An exciton in a polarizable monolayer in a magnetic field

The Rytova–Keldysh attraction with screening length r₀ = 0.5 is v = ∫₀^∞ e^(−t) dt/√(r² + 0.25t²). In excitonic units the relative motion in the continuum plane has H = −½∇² + V, with V = −v + 0.125r² for equal masses and zero pseudomomentum in a field B = 1. Enclose E, the lowest level with angular momentum m = 0.

Bounds are rounded outwards (lower ones down, upper ones up), and coefficients so as to lower each tangent and raise the parabola. Gaps and percentages come from the printed numbers.

Near 0, v ≈ 2 ln(0.5615/r) + 4r, and far out v ≈ 1/r − 0.25/r³. Since V ≥ −1/r, the Coulomb level with no nodes, n = 1/2, gives E ≥ −1²/(2·0.5²) = −2. V is convex in 1/r, so it lies above its tangent at r = 0.47, −0.387 − 0.5468/r. Hence E ≥ −0.387 − 0.5468²/(2·0.5²) ≥ −0.985. V is concave in r², so it lies below the parabola −1.249 + 0.4932r² that touches at r = 1. Its frequency is ω = √0.9864, so E ≤ −1.249 + ω ≤ −0.255.

The positive function ψ = (r + 0.62)^(0.806) exp(−1.63r) has
  Hψ/ψ = V − 1.32845 + 0.165/r + 1.96378/(r + 0.62) + 0.078182/(r + 0.62)².
Interval arithmetic shows that this exceeds −0.69 everywhere, so by Barta's theorem E does too.
Some values, each from the unrounded v:
r | r·v | V | tangent | parabola | Hψ/ψ
0.02 | 0.135 | −6.75 | −27.7 | −1.25 | 3.43
0.08 | 0.334 | −4.18 | −7.22 | −1.25 | −0.479
0.2 | 0.538 | −2.68 | −3.12 | −1.23 | −0.677
0.4 | 0.705 | −1.74 | −1.75 | −1.17 | −0.657
0.6 | 0.793 | −1.28 | −1.30 | −1.07 | −0.667
0.8 | 0.846 | −0.977 | −1.07 | −0.933 | −0.678
1 | 0.881 | −0.756 | −0.934 | −0.756 | −0.678
2 | 0.955 | 0.0226 | −0.660 | 0.724 | −0.462
4 | 0.986 | 1.75 | −0.524 | 6.64 | 0.895

Temple's E ≥ ⟨H⟩ − variance/(ρ − ⟨H⟩) needs a floor ρ under all but one level of m = 0. The tangent at r = 1.4, with n = 3/2, gives 0.658 − 1.503²/(2·1.5²) ≥ 0.155. That is used as ρ. The trial φ = (1 + 1.9r)exp(−1.9r) has Hφ = (3.61 − 3.4295r)exp(−1.9r) + Vφ, so ⟨H⟩ ≈ 0.601667 − 1.343544 + 0.115420 = −0.626457, the first term being kinetic, with variance 0.0379. Subtracting 0.0379/0.781 gives E ≥ −0.675.

Lehmann's and Ritz's bounds from (1 + αr)exp(−αr), with a geometric sequence of α chosen afresh in each row. The moments (uncertified) are Ritz's, and the variance is that of the mixture with the highest Temple bound. Gaps are relative to the last ⟨v⟩.
functions | first α | ratio | ⟨r⟩ | ⟨v⟩ | variance | lower | upper | gap/⟨v⟩ | seconds, given the α
1 | 1.9 | – | 0.819 | 1.34 | 0.038 | −0.675 | −0.626 | 0.037 | 0.03
2 | 1.7 | 3 | 0.887 | 1.29 | 0.018 | −0.645 | −0.621 | 0.018 | 0.02
3 | 2 | 1.5 | 0.836 | 1.32 | 0.0063 | −0.6362 | −0.6282 | 0.0060 | 0.02
5 | 2 | 1.5 | 0.835 | 1.33 | 0.0022 | −0.6309 | −0.6282 | 0.0020 | 0.03
8 | 2 | 1.3 | 0.832 | 1.33 | 5.8e-4 | −0.62938 | −0.62864 | 5.6e-4 | 0.04
12 | 2 | 1.3 | 0.832 | 1.33 | 1.3e-4 | −0.62883 | −0.62866 | 1.3e-4 | 0.1
17 | 1 | 1.3 | 0.832 | 1.33 | 1.6e-5 | −0.628700 | −0.628679 | 1.6e-5 | 0.1

So −0.628700 ≤ E ≤ −0.628679. Half of the variance comes from r < 0.047 with one function, and from r < 0.0012 with 17. Relative to ⟨v⟩, the earlier lower bounds fall short of the best upper one by 103% (Coulomb), 27% (tangent) and 4.6% (Barta).

Some low levels:
m, level | tangent | parabola | lower | upper
0, 1 | −0.985 | −0.255 | −0.6287 | −0.6286
1, 1 | 0.155 | 0.4971 | 0.3836 | 0.3837
0, 2 | 0.155 | 1.093 | 0.8143 | 0.8147
2, 1 | 0.798 | 1.093 | 1.0362 | 1.0363
1, 2 | 0.798 | 1.65 | 1.4903 | 1.4906
0, 3 | 0.798 | 2.188 | 1.9331 | 1.9341
So 2p lies at least 0.43 below 2s.